A few dressed operators in place of all of T1 and T2: three C–C π bonds and one C–C σ bond of triacetylene with its C4–C5 bond stretched to 1.55 Å

Triacetylene (C₆H₂, SMILES C#CC#CC#C, with its heavy atoms numbered from the left), with its C4–C5 bond stretched from 1.35 to 1.55 Å. It lies along z. Bond lengths in Å: C3–C4 1.22; C5–C6 1.21. We keep 8 electrons in 8 localized RHF/6-31G orbitals, and freeze the other 30. Filled in the mean field: 1 = σ(C4–C5), 2 = πx(C3–C4), 3 = πx(C5–C6), 4 = πy(C5–C6). Empty: 5 = σ*(C4–C5), 6 = πx*(C5–C6), 7 = πy*(C5–C6), 8 = πx*(C3–C4).

H = Σ h_pq E_pq + ½ Σ (pq|rs)(E_pq E_rs − δ_qr E_ps), where E_pq = a_p†a_q + b_p†b_q, and a and b annihilate up and down electrons. Our bounds are for this finite model, defined by these rounded integrals, with h_pq = h_qp, (pq|rs) = (qp|rs) = (rs|pq) and all others zero. Repulsion integrals under 10 were replaced by their mean field. All energies are in millihartree.
h11 = −3600, h22 = −2391, h33 = −2852, h44 = −2847, h55 = −2805, h66 = −2568, h77 = −2563, h88 = −2075, h15 = 149, h23 = −94, h26 = −59, h28 = 370, h36 = −298, h38 = −64, h47 = −296, h68 = −1
(11|11) = 674, (11|22) = 358, (11|33) = 362, (11|44) = 362, (11|55) = 662, (11|66) = 388, (11|77) = 388, (11|88) = 388, (22|22) = 467, (22|33) = 198, (22|44) = 196, (22|55) = 372, (22|66) = 206, (22|77) = 203, (22|88) = 479, (33|33) = 472, (33|44) = 434, (33|55) = 379, (33|66) = 482, (33|77) = 447, (33|88) = 208, (44|44) = 472, (44|55) = 379, (44|66) = 447, (44|77) = 482, (44|88) = 205, (55|55) = 696, (55|66) = 409, (55|77) = 409, (55|88) = 406, (66|66) = 515, (66|77) = 474, (66|88) = 216, (77|77) = 515, (77|88) = 213, (88|88) = 513
(12|12) = 20, (13|13) = 20, (14|14) = 20, (15|15) = 163, (16|16) = 26, (17|17) = 26, (18|18) = 27, (25|25) = 15, (28|28) = 136, (34|34) = 19, (35|35) = 16, (36|36) = 139, (37|37) = 14, (45|45) = 16, (46|46) = 14, (47|47) = 139, (56|56) = 28, (57|57) = 28, (58|58) = 27, (67|67) = 20
(11|23) = 31, (11|28) = −116, (11|36) = 119, (11|47) = 119, (11|68) = 27, (22|15) = 80, (22|26) = −34, (22|36) = 41, (22|38) = −30, (22|47) = 40, (33|15) = −81, (33|26) = 29, (33|28) = −41, (33|38) = 35, (33|68) = 11, (44|15) = −81, (44|26) = 26, (44|28) = −39, (44|38) = 31, (44|68) = 10, (55|23) = 29, (55|28) = −121, (55|36) = 126, (55|47) = 126, (55|68) = 34, (66|15) = −92, (66|26) = 31, (66|28) = −44, (66|38) = 35, (66|68) = 12, (77|15) = −92, (77|26) = 27, (77|28) = −42, (77|38) = 31, (77|68) = 11, (88|15) = 92, (88|26) = −35, (88|36) = 45, (88|38) = −32, (88|47) = 44, (88|68) = 10
(12|13) = 12, (12|18) = −22, (12|25) = 15, (12|56) = −10, (12|58) = −21, (13|16) = 22, (13|18) = −10, (13|35) = −16, (13|56) = −22, (13|58) = −10, (14|17) = 22, (14|45) = −16, (14|57) = −22, (15|26) = −21, (15|28) = −39, (15|36) = −40, (15|38) = −22, (15|47) = −40, (16|35) = −19, (16|56) = −26, (17|45) = −19, (17|57) = −26, (18|25) = −18, (18|58) = 26, (23|28) = −17, (23|36) = 17, (23|47) = 14, (25|58) = −19, (28|36) = −13, (28|47) = −13, (28|68) = −18, (34|67) = 18, (35|56) = 20, (36|47) = 111, (36|68) = 18, (37|46) = 14, (45|57) = 20, (47|68) = 15

Can we bound the energy E of the lowest singlet to within 4 with a few well-chosen sums of cubic operators? The variational 2-RDM (two-electron reduced density matrix) lower bound, or bootstrap, is a semidefinite program. Its unknowns are the one- and two-body moments (expectation values), and it minimizes ⟨H⟩ under conditions that the true state meets. The moments that it finds, the minimizer, need not be those of any state. They can be taken real, and averaged over spin rotations and the changes of orbitals' signs that leave H unchanged. We start with the sum rules ⟨N⟩ = 8, ⟨E_pq N⟩ = 8⟨E_pq⟩ and ⟨S²⟩ = 0, and with ⟨O†O⟩ ≥ 0 for every O that removes two electrons (the P condition), adds two (Q) or moves one (G). The three-index conditions T1 and T2 are large, so we impose them only on a few chosen operators, such as eigenvectors of their matrices at the current minimizer. Each can give a separate inequality, or a row of a small matrix, which covers their combinations too. At each step we try further conditions, shortlist them by their results, and from that list keep the cheapest that meets the target, or else the cheapest that gains at least half as much as the best.

For orbital 1, say, α1 = a1†a1, β1 = b1†b1, α1′ = 1 − α1, n1 = E11, m1 = 2 − n1, S1 is its spin, and z1 and d1 project on zero and double occupation. A configuration lists the number of electrons in each orbital. The upper bound comes from a truncated configuration-interaction (CI) trial state, here multireference CISD (up to two electrons moved from 22220000, 20220002 or 22110110), at −13928.58. Its main configurations, with their weights rounded down, are 22220000 90.5%, 20220002 2.2%, 22110110 2.1%, 22020200 1.6%, 22200020 1.5%, 02222000 0.65%. We build several such states with the help of full CI, which is affordable here, and pick one with a small error. Full CI also guides the search, by showing how much is left to gain. Numbers are computed in floating point unless they are called proved. Proved bounds are rounded outwards. Unproved energies and gains can be off by 1 in their last digit, as we round them so that they add up. Working uses the printed numbers, an expectation value given without working uses the unrounded moments, and a 0 may be a small number rounded.

Step 1. P, Q and G give −13943.12, which leaves a gap of 14.54. We show a few of the moments, rounded, in units of 10⁻⁴. We mostly pick ones that differ a lot from the trial state's, or that a test below depends on.
moment | meaning | trial state | minimizer
z1 | σ(C4–C5) empty | 73 | 135
m2m3 | holes in πx(C3–C4) times holes in πx(C5–C6) | 32 | 408
m3n8 | holes in πx(C5–C6) times electrons in πx*(C3–C4) | 44 | 446
n6n8 | electrons in πx*(C5–C6) times electrons in πx*(C3–C4) | 38 | 420
E51² | a pair from σ(C4–C5) to σ*(C4–C5) | −1617 | −1978
E12E85 | electrons from πx(C3–C4) to σ(C4–C5) and from σ*(C4–C5) to πx*(C3–C4) | 190 | 316
E63E74 | electrons from πx(C5–C6) to πx*(C5–C6) and from πy(C5–C6) to πy*(C5–C6) | −2800 | −3168
Against the trial state, the minimizer changes the terms of H that move no electrons by +22.2. Among the others, it saves most on moving two electrons from πx(C5–C6) and πy(C5–C6) to πx*(C5–C6) and πy*(C5–C6) (−7.9), then a pair from σ(C4–C5) to σ*(C4–C5) (−5.9), then a pair from πy(C5–C6) to πy*(C5–C6) (−3.5).
With K = n5 + n6 + n7 + n8 electrons excited, ⟨K(K − 1)⟩/⟨K⟩ would be 1 for double excitations alone. It is 1.14 in the trial state and 2.07 in the minimizer, whose excitations come in larger bunches.

Erdahl's T1 condition is ⟨O†O + OO†⟩ ≥ 0 for any sum O of products of three annihilators. The three-body terms cancel. T2 is like T1, but for products of a creator followed by two annihilators.
We count one eigenvector for each spin multiplet, and mark the quartets with a star. T1's lowest eigenvalues are −89, −77, −75, −71, −66, −64, −64, −56, −55, −53. T2's lowest eigenvalues are −136, −126, −117, −103, −103, −102, −97, −97, −96, −94. The lowest eigenvector of T2 begins 0.31 b3†b6b3 + 0.28 a3†b6a3 − 0.22 a6†a6b3 − 0.20 b1†b6b1 − 0.20 b6†b6b3. These terms carry 30% of its weight, and on their own give ⟨O†O + OO†⟩ = 1517, so the small terms are what makes it negative.

To find the numbered tests, we scan thousands of simple three-index inequalities at the minimizer, and pick a few that it breaks, favouring short ones with a large estimated gain.

(1) This tests the amplitude for moving two electrons from πy(C5–C6) and σ*(C4–C5) to σ(C4–C5) and πy*(C5–C6) with the T2 operators u = b1†a1a5, v = b2†a1a8 and w = b4†a1a7, writing (u,v) for ⟨u†v + vu†⟩.
(u,u) = ⟨α1β1′α5 + α1′β1α5′⟩ = ⟨½ m1 − z1 + ⅔ S1·S5⟩ = ½(310) − 135 + ⅔(−30) = 0
(v,v) = ⟨α1β2′α8 + α1′β2α8′⟩ = ⟨½ m1 − ¼ m1m2 − ¼ m1n8 + ¼ m2n8 + ⅓ S1·S2 + ⅓ S1·S8 + ⅓ S2·S8⟩ = ½(310) − ¼(218) − ¼(228) + ¼(1120) + ⅓(−14) + ⅓(16) + ⅓(−7) ≈ 322
(w,w) = ⟨α1β4′α7 + α1′β4α7′⟩ = ⟨½ m1 − ¼ m1m4 − ¼ m1n7 + ¼ m4n7 + ⅓ S1·S4 + ⅓ S1·S7 + ⅓ S4·S7⟩ = ½(310) − ¼(226) − ¼(243) + ¼(1139) + ⅓(0) + ⅓(3) + ⅓(−165) = 268.5
(u,v) = ⟨−a8†b1†b2a5⟩ = ⟨−⅓ E12E85 − ⅙ E82E15⟩ = −⅓(316) − ⅙(−137) = −82.5
(u,w) = ⟨−a7†b1†b4a5⟩ = ⟨−⅓ E14E75 − ⅙ E74E15⟩ = −⅓(331) − ⅙(−140) = −87
(v,w) = ⟨−a8†b4†b2a7⟩ = ⟨−⅓ E42E87 − ⅙ E82E47⟩ = −⅓(105) − ⅙(−155) ≈ −9.2
For O = 5u + v + w, (O,O) = 25(0) + 322 + 268.5 + 10(−82.5) + 10(−87) + 2(−9.2) ≈ −1123, which is impossible. The trial state gives 293. Mixing in 1123/1416 ≈ 79% of the trial state would repair it, so alone it can close at most that much of the gap.

T2′ extends T2 by letting each of its two squares add its own single annihilators, on any of the same orbitals, to O. Three sets in braces give the orbitals for each of O's three factors. Eigenvectors halfway to the trial state are taken at the mean of its moments and the minimizer's. Hastings's perturbative operators are [T, a_p] for empty p and [T†, a_p] for filled p, where T = ½ Σ (pi|qj) E_pi E_qj/(ε_i + ε_j − ε_p − ε_q), over filled i, j and empty p, q, has the double excitations of first-order perturbation theory, and ε is the diagonal of the Fock matrix.
A condition's cost is its number of Lagrange multipliers: one for an equation or inequality, and r(r + 1)/2 for each spin block with r rows, which makes 6304 for P, Q and G. Its gain is the rise in the bound when we add it and solve again.
To search for good orbitals for a type of condition, we estimate the gains of many choices, solve with up to three of the most promising, and list the best. Other candidates may just take the orbitals of a numbered test. In all we solve with 13 conditions, and list 12.
condition | cost | gain
lowest T2 eigenvector | 1 | 0.34
(1) alone | 1 | 1.05
8 lowest T1 eigenvectors as separate inequalities | 8 | 0.96
8 lowest T2 eigenvectors as separate inequalities | 8 | 1.21
8 lowest T1 eigenvectors as one matrix | 36 | 1.17
8 lowest T1 eigenvectors halfway to the trial state as one matrix | 36 | 2.05
8 lowest T2 eigenvectors as one matrix | 36 | 2.28
8 lowest T2 eigenvectors halfway to the trial state as one matrix | 36 | 3.90
T2 on {1,3}†{1}{5,6} | 46 | 0.46
16 lowest T1 eigenvectors as one matrix | 136 | 2.42
T2′ on the commutators [H, a_p] | 300 | 0.00
T2′ on the perturbative operators | 300 | 1.45
We keep the 8 lowest T2 eigenvectors halfway to the trial state as one matrix, and the gap falls to 10.64.

Step 2.
moment | meaning | trial state | minimizer
m1n5 | holes in σ(C4–C5) times electrons in σ*(C4–C5) | 342 | 484
m2m3 | holes in πx(C3–C4) times holes in πx(C5–C6) | 32 | 286
m2n6 | holes in πx(C3–C4) times electrons in πx*(C5–C6) | 49 | 309
E85² | a pair from σ*(C4–C5) to πx*(C3–C4) | 35 | 116
E63E74 | electrons from πx(C5–C6) to πx*(C5–C6) and from πy(C5–C6) to πy*(C5–C6) | −2800 | −3099
⟨K(K − 1)⟩/⟨K⟩ is 1.76, against 1.14 in the trial state.

T1's lowest eigenvalues are −65, −64, −55, −54, −52, −43, −43, −38, −38, −33. T2's lowest eigenvalues are −79, −78, −72, −71, −67, −66, −64, −64, −62, −59.

(2) This tests the amplitude for moving a pair from σ*(C4–C5) to πx*(C3–C4) with the T1 operators u = a1a5b5, v = a1a6b6 and w = a1a8b8.
(u,u) = ⟨α1α5β5 + α1′α5′β5′⟩ = ⟨½ m1 + d5 − ½ m1n5⟩ = ½(271) + 98 − ½(484) = −8.5, which is already impossible
(v,v) = ⟨α1α6β6 + α1′α6′β6′⟩ = ⟨½ m1 + d6 − ½ m1n6⟩ = ½(271) + 233 − ½(134) = 301.5
(w,w) = ⟨α1α8β8 + α1′α8′β8′⟩ = ⟨½ m1 + d8 − ½ m1n8⟩ = ½(271) + 271 − ½(174) = 319.5
(u,v) = ⟨a6†b6†b5a5⟩ = ⟨½ E65²⟩ = ½(111) = 55.5
(u,w) = ⟨a8†b8†b5a5⟩ = ⟨½ E85²⟩ = ½(116) = 58
(v,w) = ⟨a8†b8†b6a6⟩ = ⟨½ E86²⟩ = ½(−37) = −18.5
For O = 8u − v − w, (O,O) = 64(−8.5) + 301.5 + 319.5 − 16(55.5) − 16(58) + 2(−18.5) = −1776, which is impossible. The trial state gives 355. So alone it can close at most 1776/2131 ≈ 83% of the gap.

We solve with 11 conditions, and list 10.
condition | cost | gain
lowest T1 eigenvector | 1 | 0.28
lowest T2 eigenvector | 1 | 0.36
(2) alone | 1 | 0.25
8 lowest T1 eigenvectors as separate inequalities | 8 | 0.82
8 lowest T2 eigenvectors as separate inequalities | 8 | 1.08
16 lowest T1 eigenvectors as separate inequalities | 16 | 1.08
8 lowest T1 eigenvectors as one matrix | 36 | 0.90
8 lowest T2 eigenvectors as one matrix | 36 | 1.36
8 lowest T2 eigenvectors in one matrix with those kept | 136 | 1.63
T1 on {1,2}{5,8}{1,2,5,8} | 146 | 0.70
We keep the 8 lowest T2 eigenvectors as separate inequalities, and the gap falls to 9.56.

Step 3.
moment | meaning | trial state | minimizer
m1n5 | holes in σ(C4–C5) times electrons in σ*(C4–C5) | 342 | 450
m2n6 | holes in πx(C3–C4) times electrons in πx*(C5–C6) | 49 | 254
m4n8 | holes in πy(C5–C6) times electrons in πx*(C3–C4) | 31 | 203
E75² | a pair from σ*(C4–C5) to πy*(C5–C6) | 36 | 100
E63E74 | electrons from πx(C5–C6) to πx*(C5–C6) and from πy(C5–C6) to πy*(C5–C6) | −2800 | −3097
⟨K(K − 1)⟩/⟨K⟩ is 1.54, against 1.14 in the trial state.

T1's lowest eigenvalues are −32, −30, −29, −29, −29, −26, −25, −24, −21, −21. T2's lowest eigenvalues are −52, −50, −49, −48, −48, −46, −45, −43, −41, −41. The lowest eigenvector of T2 begins 0.25 a8†b8a8 − 0.23 b2†b8b2 − 0.23 a2†b8a2 + 0.22 b4†b8b4 + 0.22 a4†b8a4. These terms carry 27% of its weight, and on their own give ⟨O†O + OO†⟩ = 168.

(3) This tests the amplitude for moving a pair from σ*(C4–C5) to πy*(C5–C6) with the T1 operators u = a1a5b5, v = a1a7b7 and w = a1a8b8.
(u,u) = ⟨α1α5β5 + α1′α5′β5′⟩ = ⟨½ m1 + d5 − ½ m1n5⟩ = ½(261) + 88 − ½(450) = −6.5, which is already impossible
(v,v) = ⟨α1α7β7 + α1′α7′β7′⟩ = ⟨½ m1 + d7 − ½ m1n7⟩ = ½(261) + 203 − ½(90) = 288.5
(w,w) = ⟨α1α8β8 + α1′α8′β8′⟩ = ⟨½ m1 + d8 − ½ m1n8⟩ = ½(261) + 272 − ½(144) = 330.5
(u,v) = ⟨a7†b7†b5a5⟩ = ⟨½ E75²⟩ = ½(100) = 50
(u,w) = ⟨a8†b8†b5a5⟩ = ⟨½ E85²⟩ = ½(75) = 37.5
(v,w) = ⟨a8†b8†b7a7⟩ = ⟨½ E87²⟩ = ½(−31) = −15.5
For O = 8u − v − w, (O,O) = 64(−6.5) + 288.5 + 330.5 − 16(50) − 16(37.5) + 2(−15.5) = −1228, which is impossible. The trial state gives 343.

We solve with 12 conditions, and list 11.
condition | cost | gain
lowest T1 eigenvector | 1 | 0.42
(3) with any coefficients | 6 | 0.21
8 lowest T1 eigenvectors as separate inequalities | 8 | 1.01
8 lowest T2 eigenvectors as separate inequalities | 8 | 1.09
8 lowest T1 eigenvectors as one matrix | 36 | 1.10
8 lowest T1 eigenvectors halfway to the trial state as one matrix | 36 | 1.26
8 lowest T2 eigenvectors as one matrix | 36 | 1.25
8 lowest T2 eigenvectors halfway to the trial state as one matrix | 36 | 1.47
T2 on {2,8}†{1,5}{2,8} | 172 | 0.20
8 lowest T2 eigenvectors in one matrix with those kept | 300 | 1.88
T2′ on the perturbative operators | 300 | 0.47
We keep the 8 lowest T2 eigenvectors as separate inequalities, and the gap falls to 8.47.

Step 4.
moment | meaning | trial state | minimizer
m2m3 | holes in πx(C3–C4) times holes in πx(C5–C6) | 32 | 153
m2n7 | holes in πx(C3–C4) times electrons in πy*(C5–C6) | 30 | 167
m2n8 | holes in πx(C3–C4) times electrons in πx*(C3–C4) | 994 | 1095
E24E87 | electrons from πy(C5–C6) to πx(C3–C4) and from πy*(C5–C6) to πx*(C3–C4) | 0 | 35
E63E74 | electrons from πx(C5–C6) to πx*(C5–C6) and from πy(C5–C6) to πy*(C5–C6) | −2800 | −3103
Against the trial state, the minimizer changes the terms of H that move no electrons by +14.1. Among the others, it saves most on moving two electrons from πx(C5–C6) and πy(C5–C6) to πx*(C5–C6) and πy*(C5–C6) (−6.6), then a pair from πx(C5–C6) to πx*(C5–C6) (−2.9).
⟨K(K − 1)⟩/⟨K⟩ is 1.44, against 1.14 in the trial state.

T1's lowest eigenvalues are −44, −37, −28, −28, −26, −23, −20, −19, −18, −18. T2's lowest eigenvalues are −61, −53, −48, −47, −43, −43, −40, −38, −37, −37*. The lowest eigenvector of T2 begins 0.54 a8†b8a7 − 0.35 a7†b7a7 + 0.33 b8†b8b7 − 0.28 b4†b8b2 − 0.26 a4†b8a2. These terms carry 67% of its weight, and on their own give ⟨O†O + OO†⟩ = 56.

(4) This tests the amplitude for moving two electrons from πy(C5–C6) and πy*(C5–C6) to πx(C3–C4) and πx*(C3–C4) with the T2′ operators u = E42a8, v = E87a8 and w = m2a7.
(u,u) = ⟨m2 − ½ m2m4 − ½ m2n8 + ½ m4n8 − 2 S2·S4⟩ = 574 − ½(103) − ½(1095) + ½(78) − 2(22) = −30, which is already impossible
(v,v) = ⟨n8 − d8 − 2 S7·S8⟩ = 574 − 264 − 2(26) = 258
(w,w) = ⟨m2 + 2 z2⟩ = 574 + 2(269) = 1112
(u,v) = ⟨E24E87⟩ = 35
(u,w) = ⟨½ E24E87⟩ = ½(35) = 17.5
(v,w) = ⟨−½ m2n8⟩ = −½(1095) = −547.5
For O = 2u − 2v − w, (O,O) = 4(−30) + 4(258) + 1112 − 8(35) − 4(17.5) + 4(−547.5) = −516, which is impossible. The trial state gives 241.

We solve with 11 conditions, and list 10.
condition | cost | gain
lowest T1 eigenvector | 1 | 0.12
lowest T2 eigenvector | 1 | 0.17
(4) with any coefficients | 6 | 0.07
8 lowest T1 eigenvectors as separate inequalities | 8 | 0.40
8 lowest T2 eigenvectors as separate inequalities | 8 | 0.44
16 lowest T1 eigenvectors as separate inequalities | 16 | 0.46
8 lowest T1 eigenvectors as one matrix | 36 | 0.43
8 lowest T2 eigenvectors as one matrix | 36 | 0.49
T1 on {1}{5,8}{1,2,5,8} | 61 | 0.11
8 lowest T2 eigenvectors in one matrix with those kept | 528 | 1.33
We keep the 8 lowest T2 eigenvectors in one matrix with those kept, and the gap falls to 7.14.

Step 5.
moment | meaning | trial state | minimizer
m1n5 | holes in σ(C4–C5) times electrons in σ*(C4–C5) | 342 | 412
m2n6 | holes in πx(C3–C4) times electrons in πx*(C5–C6) | 49 | 131
n6n8 | electrons in πx*(C5–C6) times electrons in πx*(C3–C4) | 38 | 119
E31² | a pair from σ(C4–C5) to πx(C5–C6) | 42 | 78
E63E74 | electrons from πx(C5–C6) to πx*(C5–C6) and from πy(C5–C6) to πy*(C5–C6) | −2800 | −3072

T1's lowest eigenvalues are −22, −18, −16, −16, −15, −14, −13, −13, −10, −9.9. T2's lowest eigenvalues are −31, −29, −27, −26, −26, −25, −24*, −23, −22, −22. The lowest eigenvector of T2 begins 0.49 b6†b6b3 + 0.30 a6†a6b3 − 0.25 b2†b6b3 − 0.20 b8†b6b3 + 0.19 a6†b6a3. These terms carry 47% of its weight, and on their own give ⟨O†O + OO†⟩ = 196.

(5) This tests the amplitude for moving a pair from σ(C4–C5) to πx(C3–C4) with the T1 operators u = a1b1a5, v = a2b2a5 and w = a3b3a5.
(u,u) = ⟨α1β1α5 + α1′β1′α5′⟩ = ⟨½ n5 + z1 − ½ m1n5⟩ = ½(247) + 84 − ½(412) = 1.5
(v,v) = ⟨α2β2α5 + α2′β2′α5′⟩ = ⟨½ n5 + z2 − ½ m2n5⟩ = ½(247) + 269 − ½(87) = 349
(w,w) = ⟨α3β3α5 + α3′β3′α5′⟩ = ⟨½ n5 + z3 − ½ m3n5⟩ = ½(247) + 207 − ½(80) = 290.5
(u,v) = ⟨a2†b2†b1a1⟩ = ⟨½ E21²⟩ = ½(78) = 39
(u,w) = ⟨a3†b3†b1a1⟩ = ⟨½ E31²⟩ = ½(78) = 39
(v,w) = ⟨a3†b3†b2a2⟩ = ⟨½ E32²⟩ = ½(3) = 1.5
For O = 9u − v − w, (O,O) = 81(1.5) + 349 + 290.5 − 18(39) − 18(39) + 2(1.5) = −640, which is impossible. The trial state gives 257. So alone it can close at most 640/897 ≈ 71% of the gap.

condition | cost | gain
(5) alone | 1 | 0.03
8 lowest T1 eigenvectors as separate inequalities | 8 | 0.33
8 lowest T2 eigenvectors as separate inequalities | 8 | 0.28
16 lowest T1 eigenvectors as separate inequalities | 16 | 0.37
16 lowest T2 eigenvectors as separate inequalities | 16 | 0.39
8 lowest T2 eigenvectors as one matrix | 29 | 0.35
8 lowest T1 eigenvectors as one matrix | 36 | 0.38
8 lowest T1 eigenvectors halfway to the trial state as one matrix | 36 | 0.61
T1 on {1,2}{5,8}{1,2,5,8} | 146 | 0.05
8 lowest T2 eigenvectors in one matrix with those kept | 781 | 0.59
We keep the 8 lowest T1 eigenvectors as separate inequalities, and the gap falls to 6.81.

Step 6.
moment | meaning | trial state | minimizer
m3 | holes in πx(C5–C6) | 625 | 694
n7 | electrons in πy*(C5–C6) | 602 | 670
m1n5 | holes in σ(C4–C5) times electrons in σ*(C4–C5) | 342 | 406
E85² | a pair from σ*(C4–C5) to πx*(C3–C4) | 35 | 56
E63E74 | electrons from πx(C5–C6) to πx*(C5–C6) and from πy(C5–C6) to πy*(C5–C6) | −2800 | −3056

T1's lowest eigenvalues are −15, −14, −12, −12, −11, −10, −9.5, −7.6, −7.3, −6.9. T2's lowest eigenvalues are −24, −23, −22, −22, −21, −20, −19, −18, −18, −17. The lowest eigenvector of T2 begins 0.44 b6†b6b3 + 0.32 b7†b6b4 + 0.29 a6†a6b3 + 0.22 b6†b8b2 + 0.21 a7†b6a4. These terms carry 47% of its weight, and on their own give ⟨O†O + OO†⟩ = 342.

(6) This tests the amplitude for moving a pair from σ*(C4–C5) to πx*(C3–C4) with the T1 operators u = a1a5b5, v = a1a7b7 and w = a1a8b8.
(u,u) = ⟨α1α5β5 + α1′α5′β5′⟩ = ⟨½ m1 + d5 − ½ m1n5⟩ = ½(247) + 78 − ½(406) = −1.5, which is already impossible
(v,v) = ⟨α1α7β7 + α1′α7′β7′⟩ = ⟨½ m1 + d7 − ½ m1n7⟩ = ½(247) + 193 − ½(57) = 288
(w,w) = ⟨α1α8β8 + α1′α8′β8′⟩ = ⟨½ m1 + d8 − ½ m1n8⟩ = ½(247) + 265 − ½(96) = 340.5
(u,v) = ⟨a7†b7†b5a5⟩ = ⟨½ E75²⟩ = ½(50) = 25
(u,w) = ⟨a8†b8†b5a5⟩ = ⟨½ E85²⟩ = ½(56) = 28
(v,w) = ⟨a8†b8†b7a7⟩ = ⟨½ E87²⟩ = ½(27) = 13.5
For O = 13u − v − w, (O,O) = 169(−1.5) + 288 + 340.5 − 26(25) − 26(28) + 2(13.5) = −976, which is impossible. The trial state gives 501. So alone it can close at most 976/1477 ≈ 66% of the gap.

condition | cost | gain
lowest T1 eigenvector | 1 | 0.04
(6) alone | 1 | 0.06
8 lowest T1 eigenvectors as separate inequalities | 8 | 0.12
8 lowest T2 eigenvectors as separate inequalities | 8 | 0.29
8 lowest T1 eigenvectors as one matrix | 36 | 0.14
8 lowest T2 eigenvectors as one matrix | 36 | 0.34
T2 on {2,5}†{2}{1,2,8} | 65 | 0.01
8 lowest T1 eigenvectors in one matrix with those kept | 136 | 0.23
16 lowest T2 eigenvectors as one matrix | 136 | 0.42
8 lowest T2 eigenvectors in one matrix with those kept | 820 | 0.56
We keep the 8 lowest T2 eigenvectors as separate inequalities, and the gap falls to 6.52.

We stop here, at our limit of six steps.

These six additions cost 596, and fall short of the target. Leaving out each addition in turn would lose 0.00, 0.00, 0.00, 1.78, 0.38 and 0.29. For comparison, P, Q and G would leave 6.24 with all of T1 at a cost of 15792, or 2.30 with all of T2′ at a cost of 164856.

For the conditions that we kept, the Lagrange multipliers write H as a constant plus terms with nonnegative expectation values (a sum-of-squares certificate, too long to print). Rounding them and the trial state, checking in exact arithmetic and rounding the result outwards proves −13935.11 ≤ E ≤ −13928.58.
Evaluating the certificate in the trial state shows where the remaining gap is, rounded so as to add up: 0.31 in P, 0.30 in Q, 3.30 in G, 2.13 in step 4's addition, 0.22 in step 5's addition and 0.26 in step 6's addition. The other conditions have under 0.01 each. Full CI gives −13929.97, so 1.39 of the gap is the trial state's own error.